Weighted clusters for the spin-1/2 J–Q model on the J₁–J₂–J₃ triangular lattice, J = (1, 0.6, 0.4), Q = 0.5

Spins 1/2 sit on the infinite J₁–J₂–J₃ triangular lattice. Its 2D cell has one site (A), and A(1,0) is A shifted by (1,0) cells. Each cell's nine bonds form three symmetry classes:
class 1, J₁ = 1: A–A(1,0), A–A(0,1), A–A(1,−1) (first neighbours, making a connected net)
class 2, J₂ = 0.6: A–A(1,1), A–A(2,−1), A–A(1,−2) (second neighbours, making separate nets)
class 3, J₃ = 0.4: A–A(2,0), A–A(0,2), A–A(2,−2) (third neighbours, making separate nets)
H = Σ J Sᵢ·Sⱼ − Q Σ R counts each bond once, with Q = 0.5 and ħ = 1. Each cell has a term R on the rings A–A(0,1)–A(1,0)–A(1,−1), A–A(0,1)–A(1,1)–A(1,0) and A–A(1,−1)–A(2,−1)–A(1,0). On a ring 1–2–3–4, R = Π₁₂Π₃₄ + Π₁₄Π₂₃, with the singlet projector Πᵢⱼ = 1/4 − Sᵢ·Sⱼ. Bound the ground-state energy per site, e.

Bounds are rounded outwards (lower ones down, upper ones up). Gaps and percentages come from the printed numbers.

Let c₁, c₂, c₃ be the means of ⟨S·S⟩ over each class and r that of ⟨R⟩ over the rings. Then e = 3c₁ + 1.8 c₂ + 1.2 c₃ − 1.5 r. One bond has S·S = −3/4, 1/4 at total spin 0, 1, with levels −0.75, 0.25 in class 1; −0.45, 0.15 in class 2; −0.3, 0.1 in class 3. R lies between 0 and 3/2. Term by term, e ≥ −6 × 0.75 − 3 × 0.45 − 3 × 0.3 = −6.7500.

Any state bounds e from above. These repeat a unit along the given cell vectors, perhaps with commuting or disjoint gates on top, so that interval arithmetic can evaluate them on the infinite lattice.
optimized unit | repeated by | e ≤
seven unentangled spins | (3,−7) (1,0) | −0.6042
one 16-site cluster | (3,2) (2,−4) | −1.0828
one 16-site cluster joined by three 4-site gates | (3,2) (2,−4) | −1.0851

For Anderson's cluster bound, spread one cell's total couplings, 3 for c₁, 1.8 for c₂, 1.2 for c₃ and −1.5 for r, over the matching terms in a cluster, to make an operator W. Averaged over its symmetry copies, ⟨W⟩ = e in the ground state, so e ≥ λ for its lowest eigenvalue λ. The weights can be tuned, and other terms added with weights that cancel over equivalent places, since neither changes that average. These are six of 50 clusters tried with tuned weights, each the best trade-off of bound and simplicity in its size range, except V, picked as a weaker contrast:
I, A with six of its 18 neighbours: A, A(1,0), A(−1,0), A(0,1), A(0,−1), A(1,−1), A(−1,1)
II, A with eight of its 18 neighbours: A, A(−1,0), A(0,−1), A(−1,1), A(1,0), A(0,1), A(1,−1), A(−1,−1), A(−2,1)
III, a tetrahedron with seven of its 28 neighbours: A, A(1,0), A(−1,0), A(0,−1), A(1,−1), A(−1,1), A(0,1), A(1,−2), A(−1,−1), A(0,−2), A(−2,1)
IV, a 6-site simplex with seven of its 30 neighbours: A, A(1,0), A(−1,0), A(0,−1), A(1,−1), A(1,−2), A(−1,−2), A(−1,−1), A(0,−2), A(−1,1), A(2,−2), A(0,1), A(2,−1)
V, A with twelve of its 18 neighbours: A, A(1,0), A(−1,0), A(0,1), A(0,−1), A(1,−1), A(−1,1), A(1,1), A(−1,−1), A(2,−1), A(−2,1), A(1,−2), A(−1,2)
VI, a class-1 bond with twelve of its 22 neighbours and two further sites: A, A(1,0), A(0,1), A(1,−1), A(−1,0), A(2,0), A(0,−1), A(1,1), A(−1,1), A(2,−1), A(−3,0), A(4,0), A(0,2), A(1,−2), A(−1,2), A(2,−2)

The table has certified lower bounds on e, with the number of free weights in brackets. The gap is from a row's best bound to the best trial state's energy, relative to 0.8976, that state's depth below the infinite-temperature energy −0.1875.
cluster | sites | bonds by class | equal weights | tuned weights | added pair terms | added four-site terms | gap | seconds
I | 7 | 12+6+3 | −1.6807 | −1.4468 (1) | none free | none free | 40% | <0.1
II | 9 | 16+9+7 | −1.5841 | −1.3349 (20) | −1.3348 (21) | −1.2715 (158) | 21% | 2
III | 11 | 21+13+10 | −1.5340 | −1.2743 (52) | −1.2737 (61) | not run | 21% | 2
IV | 13 | 26+16+14 | −1.4767 | −1.2483 (36) | −1.2478 (44) | not run | 18% | 5
V | 13 | 24+18+15 | −1.3998 | −1.2704 (6) | none free | −1.2416 (52) | 17% | 5
VI | 16 | 29+19+18 | −1.5023 | −1.2376 (23) | −1.2343 (32) | not run | 17% | 36
On VI, tuned weights close 63% of the gap from −1.5023 and added pair terms 0.79%.

Number the sites of I from 1 to 7. Each row's terms share its weight evenly.
for | terms | equal weight | mean in a ground state of that W | tuned weight
c₁ | 1–2, 1–3, 1–4, 1–5, 1–6, 1–7 | 1.5 | −0.167 | 3.16
c₁ | 2–4, 2–6, 3–5, 3–7, 4–7, 5–6 | 1.5 | −0.339 | −0.16
c₂ | 2–5, 2–7, 3–4, 3–6, 4–6, 5–7 | 1.8 | 0.109 | 1.8
c₃ | 2–3, 4–5, 6–7 | 1.2 | 0.044 | 1.2
r | 1–4–2–6, 3–5–6–1, 3–7–1–5, 3–7–4–1, 5–1–2–6, 7–1–2–4 | −1.5 | 0.780 | −1.5
Equal weights let c₁ be −0.339 on 2–4 but −0.167 on the equivalent 1–2. Tuning gives these two terms the weights −0.027 and 0.53, and both means become −0.167 in a mixture of the tuned W's lowest states. For total Sᶻ = 1/2, 3/2, 5/2, 7/2, W's lowest levels are −1.4469, −1.0868, −0.3433, 1.5000. With these rounded weights, interval Cholesky factorization proves W ≥ −1.4470, so e ≥ −1.4470. The table's −1.4468 comes from a separate certificate, with the weights tuned to seven decimals.

The best lower bound is the table's entry for VI with added pair terms, whose certificate isn't printed. So −1.2343 ≤ e ≤ −1.0851, which is 0.4809 to 0.6301 below the unentangled state's −0.6042.
uncertified mean | optimum of cluster VI | best trial state | difference × coefficient in e
c₁ | −0.1799 | −0.1622 | 0.0531
c₂ | 0.0328 | 0.0452 | 0.0223
c₃ | 0.0480 | 0.0058 | −0.0506
r | 0.5408 | 0.4578 | 0.1245
The last column adds up to 0.1493, which differs from cluster VI's gap of 0.1492 owing to rounding.

Retuning cluster IV, without added terms, at other values of Q gives these bounds, beside its uncertified means:
Q | e ≥ | c₁ | c₂ | c₃ | r
−0.1 | −0.5321 | −0.03 | −0.18 | −0.14 | 0.13
0.1 | −0.6611 | −0.11 | −0.06 | −0.10 | 0.36
0.3 | −0.9288 | −0.17 | 0.01 | −0.001 | 0.51
0.7 | −1.5801 | −0.18 | 0.01 | 0.09 | 0.56
0.9 | −1.9155 | −0.18 | 0.02 | 0.10 | 0.56
1.3 | −2.5911 | −0.18 | 0.02 | 0.11 | 0.56
Used as a trial state at another Q, the original ground state has energy e + (−3r)(Q − 0.5), which can't be below that row's bound. Since e ≤ −1.0851, Q = 1.3 gives r ≤ (−2.5911 + 1.0851)/(−2.4) ≤ 0.628 and Q = 0.1 gives r ≥ (−0.6611 + 1.0851)/1.2 ≥ 0.353.